The spin of five strongly repelling electrons on a seven-site cluster with 11 bonds

The seven sites have one orbital each, and the 11 bonds are 1–2–3–4–5, 6–7, 1–3, 1–5, 1–6, 1–7, 4–6 and 4–7. The Hamiltonian is H = −t Σ hᵢⱼ + U Σ nᵢ↑nᵢ↓, where hᵢⱼ = Σσ (c†ᵢσ cⱼσ + h.c.) hops along a bond. Here t = 1, so energies are in units of t.

This finite Hubbard model holds five electrons, and E(S) is its lowest energy with total spin S. Which spin does the ground state have at large U, and from which U on can that be proved?

Each U that suffices for the proof is rounded up, as are bounds marked ≤. Ratios come from the printed numbers.

The one-electron levels are −3.34386, −1.15896, −0.32750, 0, 1, 1.19667 and 2.63365. The fully polarized state fills the lowest five, for an energy of −3.8303 at any U. Let T be the hopping, P project on states with no doubly occupied site, and Q = 1 − P. At U = ∞ only PTP is left.

S | multiplets in P | in Q | lowest of T | lowest of PTP
1/2 | 105 | 385 | −9.3331 | −4.6246
3/2 | 84 | 140 | −8.1742 | −4.4771
5/2 | 21 | 0 | −3.8303 | −3.8303

The doublet wins at U = ∞, and since that state feels no repulsion, its energy E* ≈ −4.6246 is an upper bound at every U. For another spin, let γ be the height of PTP above E*, and κ the depth of T below E*, so that Q(H − E*)Q ≥ U − κ. With B = QTP, the Schur complement shows that this spin lies above E* once U > κ + ‖B(PTP − E*)⁻¹B†‖, and more crudely once U > κ + ‖B‖²/γ. For S = 3/2 the crude value is about 3.5496 + 16.17/0.1475. Keeping all of QHQ gives the exact U at which the spin passes E*. Each value is rounded up and verified (0.03 s in all), and covers every larger U. S = 5/2 has no states in Q, and stays above E*.

S | κ | γ | ‖B‖² | U that suffices: crude | with the resolvent | with all of QHQ
3/2 | 3.5496 | 0.1475 | 16.17 | 114 | 90.3 | 85.1

So the ground state is a doublet for every U ≥ 85.1. The crude test asks for 1.34 times that, and the resolvent for 1.06 times. The doublet's own energy is lower at finite U, and an upper bound found at one U holds for all smaller U. Using it in place of E* extends the proof a step at a time.

from U | E(1/2) ≤ | first other spin to reach it | proved down to U
85.1 | −4.8270 | 3/2 | 35.2
35.2 | −5.1011 | 3/2 | 19.2
19.2 | −5.4596 | 3/2 | 11.5
11.5 | −5.9173 | 3/2 | 7.09
7.09 | −6.4770 | 3/2 | 4.25
4.25 | −7.1395 | 3/2 | 2.18
2.18 | −7.9395 | 3/2 | 0.43
0.43 | −8.9965 | none | 0

Together these prove S = 1/2 for all U ≥ 0. Uncertified values of E(S) − E*, for the spins that depend on U, are:

U | S = 1/2 | S = 3/2
2 | −3.404 | −2.584
5 | −2.303 | −1.672
10 | −1.443 | −0.955
20 | −0.805 | −0.451
50 | −0.340 | −0.101
100 | −0.173 | 0.022
200 | −0.087 | 0.084

Other electron numbers N < 7 go the same way.

N | E* | other S | κ | γ | ‖B‖² | U with the resolvent | with all of QHQ
2 | −5.5107 (S = 0) | 1 | −1.0079 | 1.0079 | 0.00 | 0 | 0
3 | −5.9152 (S = 1/2) | 3/2 | −1.0849 | 1.0849 | 0.00 | 0 | 0
4 | −5.4818 (S = 1) | 0 | 3.5238 | 0.1094 | 20.93 | 114 | 108
4 | the same | 2 | −0.6515 | 0.6515 | 0.00 | 0 | 0
6 | −3.1162 (S = 1) | 0 | 6.5444 | 0.1745 | 24.20 | 122 | 114
6 | the same | 2 | 4.0580 | 0.1815 | 16.12 | 65.7 | 60.4
6 | the same | 3 | −0.4826 | 0.4826 | 0.00 | 0 | 0